OHe⁹⁺ at a bond length of 6, lowest δ state: a two-sided bound from Temple's inequality, and the terms that raise the lower bound

An electron moves around two fixed nuclei on the z axis: A, of charge 8, at z = −3, and B, of charge 2, at z = 3. Its distances are a from A and b from B. E is the lowest level with angular momentum 2 about the z axis. In atomic units, without the constant Coulomb energy between A and B,
  H = −∇²/2 + V, with V = −8/a − 2/b.
The task is to bound E from both sides, without a basis set. Proved bounds are rounded outwards at each step, starting from unrounded values. The window and the final percentages come from the printed energies, and a number after “at most” is rounded up.

Use the prolate spheroidal coordinates λ = (a + b)/6 and μ = (a − b)/6, and let p = λ² − μ², so that λ ≥ 1, −1 ≤ μ ≤ 1 and V = 2μ/p − 10λ/(3p). The lowest state is unique and has no nodes beyond those that its symmetry forces, so it is χ times a function of λ and μ, where χ = (x + iy)². As ∇²χ = 0, ∇²(χf) = χΔf, where Δf = ∇²f + 2∇χ·∇f/χ. Then
  |∇λ|² = (λ² − 1)/(9p), |∇μ|² = (1 − μ²)/(9p), ∇λ·∇μ = 0, Δλ = 2λ/(3p), Δμ = −2μ/(3p).

Let E₁ be the next level among states of this form, or the start of their continuum if there is none. On these states (H − E)(H − E₁) ≥ 0, as no level lies between. For a trial state with mean ⟨H⟩ < E₁ and variance σ² = ⟨H²⟩ − ⟨H⟩², that gives
  ⟨H⟩ − σ²/(E₁ − ⟨H⟩) ≤ E ≤ ⟨H⟩ (Temple's inequality).
E₁ may be replaced by a proved lower bound that is still above ⟨H⟩, but not by a variational estimate, which is too high. So first bound E₁ from below.

Give the nuclei shares κ₁ and κ₂ of the kinetic energy, with κ₁ + κ₂ = 1. The two parts are hydrogen-like, with levels −32/(κ₁n²) and −2/(κ₂n²) for n ≥ 3. At the best split, these add up to −(8/n₁ + 2/n₂)²/2. By Weyl's inequality, n₁ = n₂ = 3 bounds the lowest level, and n₁ = 4, n₂ = 3 the second. This proves E₁ ≥ −32/9 ≥ −3.56.

That argument ignores how much the two nuclei's lowest orbitals overlap. The Birman–Schwinger principle uses it. Let T = (k² − ∇²)/2. The eigenvalues of T⁻¹(1/a) are 1/(kn) for n ≥ 3, and the largest belongs to the Sturmian χ exp(−ka). So in the inner product ⟨f|T|g⟩,
  kT⁻¹(8/a + 2/b) ≤ 5/2 + (8Π₁ + 2Π₂)/12,
where Π₁ and Π₂ project on the two nuclei's Sturmians. Their overlap is O = (1 + w + 2w²/5 + w³/15) exp(−w), with w = 6k, so the second largest eigenvalue of 8Π₁ + 2Π₂ is Λ = 5 − √(9 + 16O²). At most one level lies below −k²/2 if 5/2 + Λ/12 ≤ k. Iterate, working from unrounded values and rounding k up:
  k | O | Λ | 5/2 + Λ/12
  2.67 | 0.0000 | 2.0000 | 2.6667
The condition holds at k = 2.67, which proves E₁ ≥ −3.57.

The better of these is E₁ ≥ −3.56. Now take ψ = χP exp(−S). For any function g,
  H(χg exp(−S)) = χ(Wg + ∇S·∇g − Δg/2) exp(−S), with W = V + ΔS/2 − |∇S|²/2.
The variance is the mean square of Hψ/ψ − ⟨H⟩, the deviation of the local energy. Each round shows how much of it lies in a few regions, but chooses its term by scanning a fixed list of 14 terms for P and 3 for S. A constant in a denominator is tried at two values, and the better is used. Terms are ranked by the lower bound that they give. The best term, one of the next four, the one with the lowest ⟨H⟩ and a few drawn at random are shortlisted and optimized more thoroughly, and the best of them is kept. A large variational calculation, which is no part of the proof, is done first to set the regions and the constants, to measure gains and to judge when to stop.
The tables below are only computed. Those of the shortlists use unrounded values, and leave out near-ties with the best. For each state that is kept, P is optimized again after S is rounded, and ⟨H⟩ and σ² are enclosed by quadrature with rigorous error bounds.

Start with S = 8.074λ + 7.92μ and P = 1.
Then ⟨H⟩ ≈ −3.8841943 and σ² ≤ 1.06×10⁻⁴. Temple's correction is at most 1.06×10⁻⁴/0.324 ≤ 3.28×10⁻⁴, which proves −3.884523 ≤ E ≤ −3.884194.

Round 1. Of five regions, which may overlap, those with the most variance are:
  region | probability | share of σ² | mean deviation there
  λ > 1.43 | 9% | 19% | 0.013
  μ < −0.93 | 8% | 14% | −0.009
  μ > −0.6 | 5% | 43% | −0.024
With S = αλ + βμ, some shortlisted terms for P have these values of ∇S·∇g − Δg/2:
  g = λμ²: (−λ − αμ² + 2βλμ + 4λμ² + αλ²μ² − 2βλμ³)/(9p)
  g = μ²: (−1 + 2βμ + 7μ² − 2βμ³)/(9p)
  g = 1/λ²: (3/λ⁴ + 2α/λ³ + 3/λ² − 2α/λ)/(9p)
  g = λ: (−α − 3λ + αλ²)/(9p)
  g = 1/(3 + λ): (α(1 − λ²)/(3 + λ)² + 3λ/(3 + λ)² + (1 − λ²)/(3 + λ)³)/(9p)
With all the parameters optimized again for each shortlisted term:
  term | its coefficient | ⟨H⟩ | σ² | lower bound
  λμ² in P | 0.065 | −3.8842086 | 6.86×10⁻⁵ | −3.884420
  μ² in P | 0.17 | −3.8842213 | 3.62×10⁻⁵ | −3.884333
  μ³ in S | 0.052 | −3.8842198 | 4.07×10⁻⁵ | −3.884345
  1/λ² in P | −0.045 | −3.8842062 | 7.28×10⁻⁵ | −3.884431
  λ in P | 0.66 | −3.8842069 | 7.10×10⁻⁵ | −3.884426
  1/(3 + λ) in P | −1.9 | −3.8842069 | 7.10×10⁻⁵ | −3.884426
  μ² in S | −0.12 | −3.8842210 | 3.71×10⁻⁵ | −3.884336
Keep μ² in P. Rounded, S = 8.074λ + 7.67μ and P = 1 + 0.166μ².
Then ⟨H⟩ ≈ −3.8842216 and σ² ≤ 3.62×10⁻⁵. Temple's correction is at most 3.62×10⁻⁵/0.324 ≤ 1.12×10⁻⁴, which proves −3.884334 ≤ E ≤ −3.884221.

Round 2. Of five regions, which may overlap, those with the most variance are:
  region | probability | share of σ² | mean deviation there
  a < 0.6 | 4% | 16% | 0.006
  λ > 1.43 | 9% | 50% | 0.013
  μ < −0.93 | 8% | 16% | −0.0001
With S = αλ + βμ, some shortlisted terms for P have these values of ∇S·∇g − Δg/2:
  g = μ²/λ: (−1/λ + μ²/λ³ + αμ²/λ² + 2βμ/λ + 9μ²/λ − αμ² − 2βμ³/λ)/(9p)
  g = λμ: (−αμ + βλ + αλ²μ − βλμ²)/(9p)
  g = λ³: (3λ − 3αλ² − 12λ³ + 3αλ⁴)/(9p)
  g = 1/(0.5 + λ): (α(1 − λ²)/(0.5 + λ)² + 3λ/(0.5 + λ)² + (1 − λ²)/(0.5 + λ)³)/(9p)
With all the parameters optimized again for each shortlisted term:
  term | its coefficient | ⟨H⟩ | σ² | lower bound
  μ²/λ in P | −0.067 | −3.88422694 | 2.19×10⁻⁵ | −3.8842945
  λμ in P | −0.025 | −3.88422166 | 3.57×10⁻⁵ | −3.8843317
  λ³ in P | −0.017 | −3.88423359 | 2.55×10⁻⁶ | −3.8842415
  1/(0.5 + λ) in P | −0.29 | −3.88423359 | 2.12×10⁻⁶ | −3.8842401
Keep 1/(0.5 + λ) in P. Rounded, S = 8.184λ + 7.68μ and P = 1 + 0.131μ² − 0.288/(0.5 + λ).
Then ⟨H⟩ ≈ −3.884233596 and σ² ≤ 2.15×10⁻⁶. Temple's correction is at most 2.15×10⁻⁶/0.324 ≤ 6.64×10⁻⁶, which proves −3.88424024 ≤ E ≤ −3.88423359.
The last table's best bound is within the search's tolerance of the large calculation's E, so stop here.

The window is 6.7×10⁻⁶ wide, at most 1.8×10⁻⁶ of the binding energy below the continuum for this symmetry at 0. The large variational calculation gives E ≈ −3.88423431 and E₁ ≤ −2.34 (computed). So 89% of the window lies below E, and a better bound on E₁ could cut Temple's correction by at most 80%.